Bounds on CHeH⁷⁺ (line with spacings R and 2R, R = 0.8 bohr) carried over from other molecules

Two electrons move in the continuum around fixed nuclei: H, He and C lie on a line in that order, with spacings R and 2R, where R = 0.8. In atomic units Ĥ = h₁ + h₂ + 1/r₁₂, with h = −∇²/2 − 1/r_H − 2/r_He − 6/r_C. Energies omit the nuclear repulsion, 2/0.8 + 12/1.6 + 6/2.4 = 12.5. The point group is C∞v, of whose rotations about the z axis only multiples of 45° are used to sort the states. How well do certified results for other charges and sizes bound the energy E of its lowest singlet and triplet, with no new integral?

Bounds are rounded outwards (lower ones down, upper ones up), with L/κ and its weighted sum rounded down. Percentages come from the printed numbers.

Let another molecule have the certified lower bound L, and fit on some of these centres when enlarged κ times. Scaling gives κT − ΣZ/r + 1/r₁₂ ≥ L/κ with its charges Z, where T is the kinetic energy. From a library of solved molecules of comparable charge and size, a linear program picks some, with weights w that use no more repulsion than Ĥ has (Σw ≤ 1), and leave a share t = 1 − Σwκ ≥ 0 of T. If charges totalling z are still missing, they and tT are bounded like a hydrogenic atom, which costs z²/t for singlets and 5z²/(8t) for triplets. Then E is at least Σ wL/κ less that cost. Each row names a molecule, its charges and the centres that it is put on, and κ is the first two centres' distance here over that in the molecule (rounded up if irrational).

singlets of diatomics | L | κ | Z at H | Z at He | Z at C | L/κ | w
NeB¹³⁺ (10, 5) on C, He | −103.921 | 1.6/1 = 1.6 | 0 | 5 | 10 | −64.951 | 0.25
BeLi⁵⁺ (4, 3) on C, He | −16.063 | 1.6/2.5 = 0.64 | 0 | 3 | 4 | −25.099 | 0.25
BH⁴⁺ (5, 1) on C, H | −22.698 | 2.4/3 = 0.8 | 1 | 0 | 5 | −28.373 | 0.25
BLi⁶⁺ (5, 3) on C, H | −24.434 | 2.4/2.5 = 0.96 | 3 | 0 | 5 | −25.453 | 0.25
weighted sum |  | 1 | 1 | 2 | 6 | −35.9690 | 1

No charge is missing, so E ≥ −35.9690.

singlets of up to three centres | L | κ | Z at H | Z at He | Z at C | L/κ | w
BHeH⁶⁺ (2, 1, 5) on H, He, C | −24.367 | 0.8/1 = 0.8 | 2 | 1 | 5 | −30.459 | 0.5
BHe⁵⁺ (5, 2) on C, He | −24.034 | 1.6/2 = 0.8 | 0 | 2 | 5 | −30.043 | 0.25
FBe¹¹⁺ (9, 4) on C, He | −83.546 | 1.6/1 = 1.6 | 0 | 4 | 9 | −52.217 | 0.25
weighted sum |  | 1 | 1 | 2 | 6 | −35.7945 | 1

No charge is missing, so E ≥ −35.7945. From above, the library's best singlet trial function for this shape, that of BeH₂⁴⁺ (1, 1, 4) on H, He, C, with κ = 0.64, has T ≤ 13.651, 1/r₁₂ ≤ 2.191 and Σ1/r ≥ 0.534 at H, 0.802 at He and 7.373 at C, so E ≤ 13.651/0.64² + (2.191 − 0.534 − 2·0.802 − 6·7.373)/0.64 ≤ −35.711.

triplets of diatomics | L | κ | Z at H | Z at He | Z at C | L/κ | w
BHe⁵⁺ (5, 2) on C, He | −17.010 | 1.6/2.5 = 0.64 | 0 | 2 | 5 | −26.579 | 1/12
BHe⁵⁺ (5, 2) on C, He | −17.661 | 1.6/2 = 0.8 | 0 | 2 | 5 | −22.077 | 0.25
BLi⁶⁺ (5, 3) on C, H | −19.815 | 2.4/2.5 = 0.96 | 3 | 0 | 5 | −20.641 | 1/3
OBe¹⁰⁺ (8, 4) on C, He | −49.039 | 1.6/1.25 = 1.28 | 0 | 4 | 8 | −38.312 | 1/3
weighted sum |  | 1 | 1 | 2 | 6 | −27.3852 | 1

No charge is missing, so E ≥ −27.3852.

triplets of up to three centres | L | κ | Z at H | Z at He | Z at C | L/κ | w
BeH₂⁴⁺ (1, 1, 4) on H, He, C | −11.118 | 0.8/1.25 = 0.64 | 1 | 1 | 4 | −17.372 | 0.3125
BHeH⁶⁺ (1, 2, 5) on H, He, C | −18.840 | 0.8/1 = 0.8 | 1 | 2 | 5 | −23.550 | 0.0625
BHeH⁶⁺ (2, 1, 5) on H, He, C | −18.208 | 0.8/1 = 0.8 | 2 | 1 | 5 | −22.760 | 0.3125
NeBe¹²⁺ (10, 4) on C, He | −71.957 | 1.6/1 = 1.6 | 0 | 4 | 10 | −44.974 | 0.0625
FBe¹¹⁺ (9, 4) on C, He | −61.077 | 1.6/1 = 1.6 | 0 | 4 | 9 | −38.174 | 0.25
weighted sum |  | 1 | 1 | 2 | 6 | −26.3675 | 1

No charge is missing, so E ≥ −26.3675. From above, the library's best triplet trial function for this shape, that of BeH₂⁴⁺ (1, 1, 4) on H, He, C, with κ = 0.64, has T ≤ 8.911, 1/r₁₂ ≤ 0.464 and Σ1/r ≥ 1.006 at H, 1.537 at He and 4.486 at C, so E ≤ 8.911/0.64² + (0.464 − 1.006 − 2·1.537 − 6·4.486)/0.64 ≤ −25.950.

Solving this system directly shows the losses. In brackets is each bound's distance from the direct upper bound, relative to the ionization energy (the ion's ground energy, from a separate trial function, less this level's upper bound: −19.668 + 35.743 = 16.075 for ¹Σ⁺, −19.668 + 26.092 = 6.424 for ³Σ⁺):

spin | direct enclosure | direct, without electron repulsion | carried lower bounds | carried upper bound
singlet | [−35.7439522, −35.7439388] | −39.346 (22%) | −35.9690 (1.4%), −35.7945 (0.31%) | −35.711 (0.20%)
triplet | [−26.092698, −26.092166] | −26.943 (13%) | −27.3852 (20%), −26.3675 (4.3%) | −25.950 (2.2%)

The carried bounds alone put the triplet at least 9.3435 above the singlet.